A two-electron GaAs quantum dot in a magnetic field

Two electrons move in a continuous plane with ħω₀ = 10 meV of parabolic confinement and a perpendicular field of 9 T. GaAs is modelled by one band with m* = 0.067, dielectric constant 12.4 and |g*| = 0.44, taking 1 hartree = 27211.4 meV and μ_B = 0.057884 meV/T as exact. Is the ground state a singlet or a triplet?

Bounds on ε, on energies and on the fields at which levels change order are rounded outwards (lower ones down, upper ones up). Percentages come from the printed bounds.

In meV, ½ħω_c = 0.057884 × 9/0.067 = 7.77546, ħω = √(10² + 7.77546²) = 12.6672, and the effective hartree is 27211.4 × 0.067/12.4² = 11.8572. So the relative motion is p² + r²/4 + λ/r with λ = √(11.8572/12.6672) = 0.967500. If λ/r raises its lowest level of angular momentum m by ε, the energy is 12.6672(2 + m + ε) − 7.77546m, less 0.44 × 0.057884 × 9 = 0.22922 for the triplets of odd m. Only m ≥ 0 can win.

In the free state, Bazley gives ε ≥ min(λ/⟨r⟩, 2), and first order ε ≤ λ⟨r⟩/(2m + 1). The tangent 1/r ≥ 3/2a − r²/2a³ leaves an oscillator.
m | ⟨r⟩ | Bazley | a | tangent | first order
0 | √(π/2) | 0.771 | 1.6 | 0.9070 + 1(√0.5276 − 1), so 0.633 | 1.213
1 | (3/2)√(π/2) | 0.514 | 2.1 | 0.6911 + 2(√0.7911 − 1), so 0.469 | 0.607
2 | (15/8)√(π/2) | 0.411 | 2.5 | 0.5805 + 3(√0.8762 − 1), so 0.388 | 0.455

Now let f be that state times n powers of r. Rayleigh–Ritz gives upper bounds, and the inner projection λ/r ≥ λ|g⟩⟨g|r|g⟩⁻¹⟨g|, on the functions g = (free Hamiltonian − energy)f, gives lower ones.
m | at λ = 0 | simple bounds | n = 8
0 | 25.334 | [35.100, 40.700] | [37.66293, 37.66294]
1 | 29.997 | [36.507, 37.686] | [37.31837, 37.31838]
2 | 35.118 | [40.324, 40.882] | [40.75079, 40.75080]
The tangent at a = 2.9 puts m = 3 above 44.067 even with the Zeeman term, and rises by about 4.4 for each further m. So the ground state is the m = 1 triplet, with the m = 0 singlet 0.34455 to 0.34457 meV higher. Of the listed m, the simple bounds would leave m = 0 and 1 open.

The first five m have these energies at other fields, where a higher m may lie lower.
B (T) | ħω | λ | m = 0 | m = 1 | m = 2 | m = 3 | m = 4
0 | √(100 + 0²) = 10.00 | 1.089 | [30.717, 30.718] | [36.468, 36.469] | [44.991, 44.992] | [54.201, 54.202] | [63.693, 63.694]
2.25 | √(100 + 1.944²) = 10.19 | 1.079 | [31.211, 31.212] | [35.092, 35.093] | [41.899, 41.900] | [49.287, 49.288] | [57.075, 57.076]
4.5 | √(100 + 3.888²) = 10.73 | 1.051 | [32.633, 32.634] | [34.897, 34.898] | [40.315, 40.316] | [46.221, 46.222] | [52.650, 52.651]
13.5 | √(100 + 11.663²) = 15.363 | 0.8785 | [44.532, 44.533] | [42.179, 42.180] | [44.342, 44.343] | [46.704, 46.705] | [50.113, 50.114]
18 | √(100 + 15.55²) = 18.49 | 0.8008 | [52.352, 52.353] | [48.371, 48.372] | [49.683, 49.684] | [51.066, 51.067] | [53.764, 53.765]
27 | √(100 + 23.33²) = 25.38 | 0.6835 | [69.205, 69.206] | [62.628, 62.629] | [62.889, 62.890] | [62.960, 62.961] | [64.878, 64.879]

These selected pairs of levels provably change order:
m | n | between (T) | width/upper end | time
0 and 1 | 2 | 8.305 and 8.333 | 0.34% | 0.33 s
0 and 1 | 3 | 8.3273 and 8.3285 | 0.014% | 0.33 s
0 and 1 | 4 | 8.32826 and 8.32834 | 0.00096% | 0.29 s
0 and 1 | 6 | 8.32832 and 8.32833 | 0.00012% | 0.30 s
1 and 3 | 8 | 28.70033 and 28.70034 | 3.5×10⁻⁵% | 0.35 s
1 and 2 | 8 | 30.30306 and 30.30307 | 3.3×10⁻⁵% | 0.37 s